The dipole polarizability of a well with a hard wall, in two dimensions

One particle moves in the 2D continuum with H = −½∇² + V and V = 4r²/(1 − r²)² − 4/(1 − r²) for r < 1, with a hard wall at r = 1. The positive function ψ = (1 − r²)² solves Hψ = Eψ with E = 0, and so is the ground state. For W = r cos φ, bound α = 2⟨Wψ|(H − E)⁻¹|Wψ⟩/⟨ψ|ψ⟩ from both sides, using only averages in ψ. Bounds are rounded outwards. Widths are taken from the printed bounds; other table entries, intermediate steps and diagnostics use unrounded values.

As an exception, percentages come from the printed numbers.

The density ψ² has ⟨r²⟩ = 1/6 and ⟨r⁴⟩ = 1/21. With u = rψ′/ψ, ⟨u²⟩ = 8/3, ⟨u²r²⟩ = 4/3 and ⟨u²r⁴⟩ = 16/21, and by parts ⟨2urᵏ⟩ = −(k + 2)⟨rᵏ⟩. The angular factor Y = cos φ has mean square 1/2, and −r²∇²Y = Y.

For a trial response Fψ, the energy above E is ½⟨|∇F|²⟩, so Hylleraas's principle reads α ≥ ⟨4FW − |∇F|²⟩. With F = f(r)Y this is (1/2)⟨4fr − f′² − f²/r²⟩. The best multiple of r gives Kirkwood's α ≥ (1/2)×(1/3)²/2 = 1/36 ≈ 0.02777. Adding r³ gives the matrix [2, 2/3; 2/3, 10/21] and source v = (1/3, 2/21), so f = 3r/16 − r³/16 and α ≥ (1/2)×(19/336) = 19/672 ≈ 0.028273.

From above, take any flow J that carries the induced charge, −∇·(ψ²J) = 2ψ²W. Then ⟨4FW − |∇F|²⟩ = ⟨|J|² − |J − ∇F|²⟩, so α ≤ ⟨|J|²⟩ (Thomson's principle), with no need for a gap. For J = aY r̂ + br∇Y, any a(r) fixes b = 2r² + ra′ + (1 + 2u)a, and α ≤ (1/2)⟨a² + b²⟩. A purely angular flow gives α ≤ 2⟨r⁴⟩ = 2/21 ≈ 0.09524. For a = c, the bound is (1/2)[4/21 − 2×1c + Bc²], with B = 4×(8/3) − 2 = 26/3. At c = 3/26 it is α ≤ 41/1092 ≈ 0.03755. Two terms have B = [26/3, 10/3; 10/3, 38/21] and the source 3v, so a = 3/16 − 3r²/16 and α ≤ 19/672 ≈ 0.028274.

With n terms on each side (powers 1, 3, 5, 7, … in f, and one lower in a):
n | ms | α ≥ | α ≤ | width/α
1 | 0.9 | 0.0277 | 0.0376 | 35%
2 | 1 | 19/672 | 19/672 | 0

The bounds meet, so J = ∇F and α is exact. Kirkwood's value, 1/36, is 1.8% too low. Read backwards with the last row, Unsöld's α ≤ 2⟨W²⟩/Δ limits the gap Δ from E to this channel's spectrum to at most 5.895.